Bounds from closed walks for the Hubbard model of poly(p-phenylene vinylene)

An infinite chain of C8H6 units is modelled by one π orbital on each of the sites A, B, C, D, E, F, G, L (carbon). Each cell's bonds, with the far end's cell offset in brackets, are of four types:
  α: G–L, with t = 2.6
  β: A–B, A–F, C–D, D–E, with t = 2.4
  γ: B–C, E–F, with t = 2.4
  δ: D–G, L–A(1), with t = 2.2
Coordination numbers are 3 for A and D, and 2 for B, C, E, F, G and L.

  H = −Σ_bonds t T_ij + Σ_sites U d_i,

with T_ij = Σ_σ (c†_iσ c_jσ + h.c.), n_i = n_i↑ + n_i↓ and d_i = n_i↑ n_i↓. Here U = 8. Energies are in eV. There is n = 1 electron per site, and e is the ground-state energy per site. What do closed walks prove about e and ⟨d⟩?

Bounds are rounded outwards (lower ones down, upper ones up). Gaps come from the printed bounds, as does the percentage after “at least”, which is rounded down.

The Langer–Mattis bound. The lattice is bipartite, with A, C, E and G on one side and B, D, F and L on the other, so averaging over particle–hole conjugation makes every ⟨n_iσ⟩ = ½. Then b_iσ = (2n_i,−σ − 1)c_iσ has {b, b†} = 1 and ⟨{c, b†}⟩ = 0, so c and b obey Pauli's principle as two orbitals would. Since d = (c†b + b†c)/4 + n_σ/2, H is quadratic in them apart from U/4 per site, and a level ε of the hopping matrix gives the block [[ε, 1], [1, 0]] for each spin. Filling the negative levels gives
  e ≥ 2 − avg √(ε² + 4),
where avg is the mean over that matrix's spectrum. The Fermi sea in a staggered magnetic field ±Δ has ⟨d_i⟩ = ¼ − m_i², m_i being its staggered shift of ⟨n_i↑⟩. With |U|m² ≥ 2Δm − Δ²/|U|,
  e ≤ 2 + Δ²/8 − avg √(ε² + Δ²).

Let w count the walks of j steps to each site, weighted by the product of their t. Then Σw², averaged over the start, is M_2j = avg ε^2j.
  From A (and likewise D), by j:
    1: 2.4 on B, F; 2.2 on L(−1). Σw² = 16.36.
    2: 16.36 on A; 5.76 on C, E; 5.72 on G(−1). Σw² = 366.7232.
    3: 53.088 on B, F; 50.864 on L(−1); 27.648 on D; 12.584 on D(−1). Σw² ≈ 9146.6.
  From B (and likewise C, E and F), by j:
    1: 2.4 on A, C. Σw² = 11.52.
    2: 11.52 on B; 5.76 on D, F; 5.28 on L(−1). Σw² = 226.944.
    3: 53.088 on A; 41.472 on C; 27.648 on E; 13.728 on G(−1); 12.672 on G. Σw² = 5651.712.
  From G (and likewise L), by j:
    1: 2.6 on L; 2.2 on D. Σw² = 11.6.
    2: 11.6 on G; 5.72 on A(1); 5.28 on C, E. Σw² = 223.0352.
    3: 50.864 on D; 42.744 on L; 13.728 on B(1), F(1); 12.672 on B, F. Σw² ≈ 5112.3.
Carried on to j = 6, this gives M_2 = (2 × 16.36 + 4 × 11.52 + 2 × 11.6)/8 = 12.75, M_4 = (2 × 366.7232 + 4 × 226.944 + 2 × 223.0352)/8 = 260.9116, M_6 ≈ 6390.6, M_8 ≈ 168020, M_10 ≈ 4564700 and M_12 ≈ 126270000. Numbers marked ≈ are rounded from exact fractions, which the later steps use.

In x = ε², the square root has negative even derivatives and positive odd ones. So Gauss's quadrature overestimates its mean, and Radau's, with an extra node at x = 0, underestimates it.
  One Gauss node, at M_2: e ≥ 2 − √(12.75 + 4) ≥ −2.0927.
  One Radau node, at M_4/M_2 ≈ 20.4637 with weight M_2²/M_4 ≈ 0.623056, and Δ = 2.8: 2 + 0.98 − (0.376944) × 2.8 − (0.623056)√(20.4637 + 7.84) gives e ≤ −1.3901.
More nodes are zeros of the orthogonal polynomials P_(j+1) = εP_j − a_j P_(j−1), with a_j = 12.75, 983491/127500, ≈10.690, ≈4.2685, ≈9.4610, ≈5.7833. An equation with ≈ has rounded coefficients, and the nodes solve the exact one. Each sum is of weight × square root, and its bound is certified from unrounded values.
  Gauss, to M_6: x² − 31.154x + 136.3 ≈ 0 at 5.26475 and 25.88905; 0.63707 × 3.04381 + 0.36293 × 5.46709 ≈ 3.92329, so e ≥ −1.9233.
  Radau, to M_8, Δ = 2.6: x² − 35.422x + 223.65 ≈ 0 at 8.222389 and 27.199890; 0.147221 × 2.600000 + 0.550415 × 3.870709 + 0.302364 × 5.827511 ≈ 4.275300, so e ≤ −1.4303.
  Gauss, to M_10: x³ − 44.883x² + 518.39x − 1289.5 ≈ 0 at 3.42646, 13.42616 and 28.03067; 0.44173 × 2.72515 + 0.30211 × 4.17447 + 0.25616 × 5.65956 ≈ 3.91468, so e ≥ −1.9147.
  Radau, to M_12, Δ = 2.6: x³ − 50.667x² + 723.25x − 2583 ≈ 0 at 5.39002, 16.86930 and 28.40729; 0.07372 × 2.60000 + 0.48262 × 3.48569 + 0.21273 × 4.86100 + 0.23093 × 5.93020 ≈ 4.27748, so e ≤ −1.4324.
Walks of 16 steps give −1.9136 ≤ e ≤ −1.4326, and of 24 or 32 steps give −1.9134 ≤ e ≤ −1.4326, in <0.1 s. By Radau's rule the lower formula is at most −1.9133.

Anderson's bound instead spreads one cell of H − μN over equivalent terms of an operator h on the sites B0 C0 D0 E0 G0 L0, numbered from 1, and takes its lowest level over all particle numbers. Sites are named by position, so B1 is site B of cell 1. The best weights, at μ = 4, round to
  h = −2.6 T_56 − 7.2 T_23 − 2.4 T_34 − 4.8 T_12 − 4.4 T_35 + 16 d_3 + 4.33 d_1 + 26.12 d_2 + 1.55 d_4 + 13.85 d_5 + 2.15 d_6 − 8 n_3 − 2.17 n_1 − 13.06 n_2 − 0.77 n_4 − 6.93 n_5 − 1.07 n_6.
With 0, 1, 2, … electrons the lowest levels are about 0.00, −19.67, −33.59, −40.65, −44.61, −46.26, −47.413, −46.25, −44.60, −40.64, −33.59, −19.67, 0.00. The proved minimum gives e ≥ [−47.4127 + 4 × 8]/8 ≥ −1.9266.
Below, U varies, and the best bounds' gap is relative to |upper bound|.
U | Langer–Mattis | cluster | upper bound | gap
2 | −2.8156 | −3.0207 | −2.7654 | 1.8%
4 | −2.4508 | −2.6022 | −2.2655 | 8.2%
8 | −1.9134 | −1.9266 | −1.4326 | 34%
16 | −1.2855 | −1.1311 | −0.7738 | 46%
32 | −0.7430 | −0.5730 | −0.3954 | 45%
The cluster is better at U = 16 and 32. At large U the two formulas tend to −25.5/|U| and −12.75/|U|.

At U = 8, a matrix-product state of bond dimension 100 improves the upper bound to −1.7250, so at least 60% of the gap between the two 32-step bounds lies on the upper side. Thus −1.9134 ≤ e ≤ −1.7250 eV. The lower bound comes from walks of 32 steps, by a separate certificate that is not shown. Since e is concave in U with slope ⟨d⟩, the chord to U = 16 gives ⟨d⟩ ≥ (−1.1311 + 1.7250)/8 ≥ 0.074, and that to U = 4 gives ⟨d⟩ ≤ (−1.7250 + 2.4508)/4 ≤ 0.182. Uncertified, the lower formula's slope is 0.110, and the best trial state has 0.135.